Two electrons in an oblate quantum dot

Two electrons in a trap with frequencies 1, 1 and 1.8 have the relative Hamiltonian H = p² + ¼[x² + y² + 3.24z²] + λ/r on ℝ³, in oscillator units, with λ = 20. E₁ ≤ E₂ ≤ … are its singlet levels that are odd in z, with angular momentum 1 about that axis.

Bounds, including ρ, are rounded outwards (lower ones down, upper ones up). Gaps come from the printed numbers.

At λ = 0, the levels 1.8(i + ½) + (j + 1), with i odd and j = 1, 3, …, begin with 4.7 at (1, 1), 6.7 at (1, 3), 8.3 at (3, 1), 8.7 at (1, 5), 10.3 at (3, 3), 10.7 at (1, 7), 11.9 at (5, 1), 12.3 at (3, 5), 12.7 at (1, 9) and 13.9 at (5, 3). The tangent 20/r ≥ 30/3.59 − 10r²/3.59³ takes 0.8645 off each squared trap frequency, leaving modes 1.5413 and 0.3681. So E₁ ≥ 11.404 from 8.3565 + 1.5 × 1.5413 + 2 × 0.3681 and E₂ ≥ 12.140 from 8.3565 + 1.5 × 1.5413 + 4 × 0.3681.

Trial functions are rᵏ Y(l, m = 1) exp(−0.325r²), with θ the angle from the z axis and |l| ≤ k ≤ D. H sends rᵏ to [l(l + 1) − k(k + 1)]rᵏ⁻² + λrᵏ⁻¹ + (1.3k + 1.95)rᵏ + (−0.1725 + 0.56 cos²θ)rᵏ⁺², and between l = 2, 4 and 6, cos²θ has diagonal 3/7, 37/77, 27/55 and couplings √(8/147) and √(280/4719).

Levels rise with λ, and if Eₙ₊₁ ≥ ρ, a state with mean η < ρ and variance σ² proves Eₙ ≥ η − σ²/(ρ − η). So start from E₁₀ ≥ 13.9, and raise λ while the Ritz value of E₉ (D = 28) stays under that.
λ | Ritz values just below η | η − σ²/(ρ − η) | from here on
3.5 | 11.49, 11.86, 13.14, 13.39 | 13.7859 − (1.3×10⁻⁸)/(13.9 − 13.7859) | E₉ ≥ 13.785
4.5 | 10.31, 11.81, 12.19, 13.47 | 13.7029 − (4.5×10⁻¹⁰)/(13.785 − 13.7029) | E₈ ≥ 13.702
5 | 10.20, 10.48, 11.97, 12.35 | 13.6366 − (5.8×10⁻¹¹)/(13.702 − 13.6366) | E₇ ≥ 13.636
8.5 | 9.87, 11.39, 11.69, 13.06 | 13.4812 − (1.2×10⁻⁹)/(13.636 − 13.4812) | E₆ ≥ 13.481
9.5 | 8.59, 10.22, 11.72, 12.03 | 13.3572 − (1.3×10⁻¹⁰)/(13.481 − 13.3572) | E₅ ≥ 13.357
13.5 | 9.95, 11.53, 12.97 | 13.3183 − (9.5×10⁻¹¹)/(13.357 − 13.3183) | E₄ ≥ 13.318
14.5 | 10.27, 11.85 | 13.2716 − (3.8×10⁻¹¹)/(13.318 − 13.2716) | E₃ ≥ 13.271
19 | 11.64 | 13.2186 − (1.2×10⁻¹¹)/(13.271 − 13.2186) | E₂ ≥ 13.218

At λ = 20, take ρ = 13.218. The same inequality, Temple's, now bounds E₁ from the unrounded η and σ². E₁'s gap is relative to its Coulomb shift 7.24.
D | functions | E₁ | σ² for E₁ | gap | time
4 | 4 | [9.99, 12.54] | 1.7 | 35% | 6 ms
6 | 9 | [11.60, 12.07] | 0.53 | 6.5% | 8 ms
8 | 16 | [11.857, 11.955] | 0.12 | 1.4% | 10 ms
12 | 36 | [11.9337, 11.9352] | 0.0019 | 0.021% | 20 ms
16 | 64 | [11.9349963, 11.9350043] | 1.0×10⁻⁵ | 0.00011% | 40 ms
24 | 144 | [11.935003665, 11.935003666] | 7.3×10⁻¹¹ | 1.4×10⁻⁸% | 90 ms
For E₁ alone, ρ = 12.140 would have served too. E₁'s trial state has weights 0.5841, 0.3325, 0.0728, 0.0096, 0.0009 in l = 2, 4, 6, 8, 10, and under 0.0001 in each other l.